Two bosons and an impurity in a one-dimensional trap

Two identical bosons A of mass 6 and an atom B of mass 1 move on a continuous line, each in a harmonic trap with ħ = ω = 1. Pairs repel by gδ(x − x′), with g(AA) = 2 and g(AB) = 2. E is the second level of odd parity of the internal motion, without the centre of mass's ½.

Bounds are rounded outwards (lower ones down, upper ones up). Gaps come from the printed numbers.

In mass-scaled coordinates this is a plane oscillator, where a pair of reduced mass μ makes a δ line of strength γ = g√μ: 2√3 = 3.4641 for AA and 2√(6/7) = 1.8516 for AB. Each ordering fills a wedge of angle φ, with cos²φ = 3 × (6/7)/6² = 1/14 (74.50°) for AAB and cos²φ = (6/7) × (6/7)/1² = 36/49 (31.00°) for ABA. Free levels are 2, 4, 4, 6, 6, 6, 8, 8, …, and hard cores on all three pairs give 3 + 180°/74.50° in AAB, so 4 ≤ E ≤ 5.417.

In the free states with (3, 0) and (1, 2) quanta along and across AA, √π V = 3.4641 × [[1, 0], [0, 1/2]] + 2 × 1.8516 × [[0.0927, −0.0944], [−0.0944, 0.2987]] ≈ [[3.807, −0.350], [−0.350, 2.838]], with eigenvalues 2.725 and 3.920, so first order estimates 4 + 2.725/√π = 5.537, beyond even the hard-core value.

Weinstein weakens each line by letting it act on only n Hermite modes. With G their free resolvent, each negative eigenvalue of 1/γ + G(ε) is a level lifted above ε. Take ε = 4.1 and the mode x exp(−x²/2), which leaves 2.6 for the motion across. On one line G = Γ(−1.05)/2Γ(−0.55) = −2.7452. Between lines whose directions differ by θ, √π G = Σⱼ C(2j, j) 4⁻ʲ cos²ʲ⁻¹θ (cos²θ − 2j sin²θ)/(2j + 2 − ε):
AA and AB, θ = 74.50°: √(1/14) × [−1/2.1 + (25/28)/0.1 − (153/1568)/1.9 − (55/6272)/3.9 − 0.000733/5.9 + …], so the whole series gives G = 1.2664
AB and the other AB, θ = 180° − 31.00°: −√(36/49) × [−1/2.1 − (5/49)/0.1 − (216/2401)/1.9 − (2430/16807)/3.9 − 0.150/5.9 + …], so G = 0.8044.
On AA and the normalized sum of the AB modes (whose coupling to AA gains √2), 1/γ + G = [[0.2887 − 2.7452, 1.7910], [1.7910, 0.5401 − 2.7452 + 0.8044]], with eigenvalues −3.80 and −0.061. Of three free levels under 4.1, one can stay, so E ≥ 4.1. At 4.15, [[−1.506, 1.158], [1.158, −0.619]] lifts one of three, too few.

Rayleigh–Ritz with polynomials in each wedge's polar coordinates gives upper bounds. Gaps are relative to the shift from 4, about 0.812.
n | trial functions | lower | upper | gap | time
1 | hard cores | 4.10 | 5.42 | 163% | 70 ms
2 | hard cores | 4.80 | 5.42 | 76% | 80 ms
4 | 40 | 4.81187 | 4.81245 | 0.071% | 0.10 s
8 | 84 | 4.812330 | 4.812403 | 0.0090% | 0.16 s
16 | 180 | 4.812390 | 4.812403 | 0.0016% | 0.39 s
32 | 288 | 4.8124000 | 4.8124021 | 0.00026% | 0.99 s
So 4.8124000 ≤ E ≤ 4.8124021. Eight modes give 4.072 without AA (whose trial ⟨V⟩ is 0.288) and 4.601 without AB (whose trial ⟨V⟩ is 0.080).

The same methods enclose the other low levels of this symmetry.
level | free | bounds (lower at n = 8) | all cores hard
lowest | 2 | [2.886943, 2.886966] | 1 + 180°/74.50° ≈ 3.416 in AAB
third | 4 | [5.074161, 5.074164] | 1 + 360°/74.50° ≈ 5.832 in AAB
fourth | 6 | [6.75576, 6.75592] | 5 + 180°/74.50° ≈ 7.416 in AAB
fifth | 6 | [7.019084, 7.019091] | 3 + 360°/74.50° ≈ 7.832 in AAB
sixth | 6 | [7.242388, 7.242398] | 1 + 540°/74.50° ≈ 8.248 in AAB

Scaling all couplings:
g(AA), g(AB) | lower at n = 16 | upper
0.2, 0.2 | 4.1447171 | 4.1447173
1, 1 | 4.5516679 | 4.5516712
4, 4 | 5.041898 | 5.041923
20, 20 | 5.324010 | 5.324060